Weighted clusters for the spin-1/2 XY model on the Kekulé honeycomb lattice, J = (0.5, 1), Δ = 0

Spins 1/2 sit on the infinite Kekulé honeycomb lattice. Its 2D cell has six sites (A1 to A6), and A6(0,−1) is A6 shifted by (0,−1) cells. Each cell's nine bonds form two symmetry classes:
class 1, J₁ = 0.5: A1–A2, A1–A4, A2–A3, A3–A6, A4–A5, A5–A6 (making hexagons)
class 2, J₂ = 1: A1–A6(0,−1), A2–A5(1,−1), A3–A4(1,0) (making dimers)
H = Σ J (SˣᵢSˣⱼ + SʸᵢSʸⱼ + Δ SᶻᵢSᶻⱼ) counts each bond once, with Δ = 0 and ħ = 1. Bound the ground-state energy per site, e.

Bounds are rounded outwards (lower ones down, upper ones up). Unless stated otherwise, gaps and percentages come from the printed numbers.

Let t₁, t₂ be the means of ⟨SˣSˣ + SʸSʸ⟩ over each class and z₁, z₂ those of ⟨SᶻSᶻ⟩ over each class. Then e = 0.5 t₁ + 0.5 t₂. One bond splits by its total Sᶻ, with levels −0.25, 0.25, 0 in class 1; −0.5, 0.5, 0 in class 2. Term by term, e ≥ −0.25 − (1/2) × 0.5 = −0.5000.

Any state bounds e from above. These repeat a unit along the given cell vectors, perhaps with commuting or disjoint gates on top, so that interval arithmetic can evaluate them on the infinite lattice.
optimized unit | repeated by | e ≤
six unentangled spins | (1,0) (0,1) | −0.25 + 10⁻⁶
six spins with 9 commuting gates exp(−iθSᶻSᶻ), one a bond, in local axes | (1,0) (0,1) | −0.2885
one 14-site and one 10-site cluster | (2,−2) (1,1) | −0.2888
one 16-site and one 8-site cluster joined by four 4-site, two 3-site and one 2-site gate | (2,−4) (1,0) | −0.2932

For Anderson's cluster bound, spread one cell's total couplings, 3 for t₁, 3 for t₂, 0 for z₁ and 0 for z₂, over the matching terms in a cluster, to make an operator W. Averaged over its symmetry copies, ⟨W⟩ = 6e in the ground state, so e ≥ λ/6 for its lowest eigenvalue λ. The weights can be tuned, and other terms added with weights that cancel over equivalent places, since neither changes that average. These are six of 44 clusters tried with tuned weights, each the best trade-off of bound and simplicity in its size range, except V, picked as a weaker contrast:
I, a class-2 bond with three of its four neighbours: A1, A6(0,−1), A4, A2, A5(0,−1)
II, a hexagon with one of its six neighbours: A1, A4, A3(−1,0), A2(−1,0), A5(0,−1), A6(0,−1), A3(0,−1)
III, a class-2 bond with its four neighbours and three further sites: A1, A6(0,−1), A4, A2, A5(0,−1), A3(0,−1), A2(−1,0), A3(−1,0), A5(1,−1)
IV, A1 with its three neighbours and eight further sites: A1, A6(0,−1), A2, A4, A3(−1,0), A5(1,−1), A3(0,−1), A5(0,−1), A3, A5, A2(−1,0), A4(1,−1)
V, a class-1 hexagon with its six neighbours: A1, A2, A3, A6, A5, A4, A1(0,1), A3(−1,0), A4(1,0), A6(0,−1), A2(−1,1), A5(1,−1)
VI, a class-2 bond with its four neighbours and eight further sites: A1, A6(0,−1), A2, A4, A3(0,−1), A5(0,−1), A2(−1,0), A3(−1,0), A4(1,−1), A5(1,−1), A3, A5, A2(0,−1), A4(0,−1)

The table has certified lower bounds on e, with the number of free weights in brackets. The gap is from a row's best bound to the best trial state's energy, relative to that energy's magnitude, 0.2932.
cluster | sites | bonds by class | equal weights | tuned weights | added pair terms | added four-site terms | gap | seconds
I | 5 | 3+1 | −0.3289 | −0.3278 (4) | −0.3258 (8) | −0.3254 (15) | 11% | <0.1
II | 7 | 4+3 | −0.3201 | −0.3161 (10) | −0.3117 (26) | −0.3115 (147) | 6.2% | 0.5
III | 9 | 5+4 | −0.3208 | −0.3096 (14) | −0.3079 (52) | not run | 5.0% | 1
IV | 12 | 8+5 | −0.3140 | −0.3059 (10) | −0.3030 (44) | not run | 3.3% | 4
V | 12 | 6+6 | −0.3103 | none free | none free | none free | 5.8% | 0.4
VI | 14 | 10+5 | −0.3120 | −0.3044 (6) | −0.3025 (24) | not run | 3.2% | 6
On VI, tuned weights close 40% of the gap from −0.3120 and added pair terms 10%. The 9 sites of III beat the 12 of V by 0.0024.

Number the sites of IV from 1 to 12. Each row's terms share its weight evenly.
for | terms | equal weight | mean in a ground state of that W | tuned weight
t₁ | 1–3, 1–4 | 0.75 | −0.231 | 1.6
t₁ | 2–7, 2–8 | 0.75 | −0.232 | 1.1
t₁ | 3–9, 4–10 | 0.75 | −0.314 | 0.2
t₁ | 5–11, 6–12 | 0.75 | −0.248 | 0.1
t₂ | 1–2 | 0.6 | −0.351 | 1.8
t₂ | 3–6, 4–5 | 1.2 | −0.351 | 0.9
t₂ | 7–12, 8–11 | 1.2 | −0.403 | 0.3
z₁ | 1–3, 1–4 | 0 | −0.035 | −0.2
z₁ | 2–7, 2–8 | 0 | −0.044 | −0.1
z₁ | 3–9, 4–10 | 0 | −0.083 | 0.2
z₁ | 5–11, 6–12 | 0 | −0.056 | 0.1
z₂ | 1–2 | 0 | −0.111 | −0.2
z₂ | 3–6, 4–5 | 0 | −0.114 | 0
z₂ | 7–12, 8–11 | 0 | −0.160 | 0.2
Equal weights let t₁ be −0.314 on 3–9 but −0.231 on the equivalent 1–3. Tuning gives these two terms the weights 0.10 and 0.80, and both means become −0.238 in a mixture of the tuned W's lowest states. For total Sᶻ = 0, 1, 2, 3, 4, W's lowest levels are −1.8357, −1.8247, −1.7542, −1.6061, −1.3558, and no other sector goes below the least of them. With these rounded weights, interval Cholesky factorization proves W ≥ −1.8358, so e ≥ −0.3060. The table's −0.3059 comes from a separate certificate, with the weights tuned to seven decimals.

That optimum still tells apart operators that the lattice makes equivalent. Added terms equalize the sets (a), (b) and (c) in turn, each the best of up to four tried, using twelve of the 34 further free weights.
set | added terms | mean just before its turn | weight
(a) | SˣSˣ + SʸSʸ on 1–9, 1–10 | 0.185 | −0.23
(a) | SˣSˣ + SʸSʸ on 3–4 | 0.199 | 0.07
(a) | SˣSˣ + SʸSʸ on 7–8 | 0.219 | 0.09
(a) | SˣSˣ + SʸSʸ on 9–10 | 0.367 | 0.07
(b) | SˣSˣ + SʸSʸ on 1–5, 1–6 | 0.206 | −0.04
(b) | SˣSˣ + SʸSʸ on 1–7, 1–8 | 0.211 | 0.01
(b) | SˣSˣ + SʸSʸ on 2–3, 2–4 | 0.211 | 0.06
(b) | SˣSˣ + SʸSʸ on 2–11, 2–12 | 0.202 | −0.38
(b) | SˣSˣ + SʸSʸ on 3–12, 4–11 | 0.205 | 0.01
(b) | SˣSˣ + SʸSʸ on 5–8, 6–7 | 0.212 | −0.01
(b) | SˣSˣ + SʸSʸ on 5–10, 6–9 | 0.227 | 0.35
(c) | Sᶻ₁Sᶻ₉, Sᶻ₁Sᶻ₁₀ | −0.009 | −0.09
(c) | Sᶻ₃Sᶻ₄ | −0.004 | 0.08
(c) | Sᶻ₇Sᶻ₈ | 0.011 | 0.03
(c) | Sᶻ₉Sᶻ₁₀ | −0.071 | −0.02
The 14 earlier weights are now 1.5, 0.84, 0.56, 0.1, 2.07, 1.06, −0.13, 0.02, 0.19, −0.23, 0.02, −0.28, −0.28, 0.56. With this rounding, W ≥ −1.8218, so e ≥ −0.3037, a gain of 0.0023. With unrounded weights, the three steps bring 60%, 30% and 10% of the gain. The table's −0.3030 comes from a separate certificate, with all 44 free weights tuned to seven decimals.

The best lower bound is the table's entry for VI with added pair terms, whose certificate isn't printed. So −0.3025 ≤ e ≤ −0.2932, which is 0.0432 to 0.0525 below the unentangled state's −0.25. Quantum Monte Carlo on 864 sites at temperature 1/40 gives an uncertified −0.2956 ± 0.0001, 74% of the way from the lower bound to the upper.
uncertified mean | optimum of cluster VI | best trial state | difference × coefficient in e
t₁ | −0.2279 | −0.2185 | 0.0047
t₂ | −0.3770 | −0.3679 | 0.0046
z₁ | −0.0351 | −0.0316 | 0.0000
z₂ | −0.1330 | −0.1250 | 0.0000
The last column adds up to 0.0093, which is cluster VI's gap.

Retuning cluster IV, without added terms, at other values of Δ gives these bounds, beside its uncertified means:
Δ | e ≥ | t₁ | t₂ | z₁ | z₂
−0.6 | −0.2649 | −0.27 | −0.32 | −0.03 | −0.07
−0.4 | −0.2762 | −0.27 | −0.34 | −0.04 | −0.09
−0.2 | −0.2899 | −0.25 | −0.36 | −0.04 | −0.11
0.2 | −0.3241 | −0.22 | −0.39 | −0.04 | −0.15
0.4 | −0.3442 | −0.20 | −0.40 | −0.04 | −0.17
0.8 | −0.3904 | −0.16 | −0.42 | −0.06 | −0.19
Used as a trial state at another Δ, the original ground state has energy e + (0.5 z₁ + 0.5 z₂)(Δ), which can't be below that row's bound. Since e ≤ −0.2932, Δ = 0.8 gives 0.5 z₁ + 0.5 z₂ ≥ (−0.3904 + 0.2932)/0.8 ≥ −0.122 and Δ = −0.6 gives 0.5 z₁ + 0.5 z₂ ≤ (−0.2649 + 0.2932)/(−0.6) ≤ −0.047.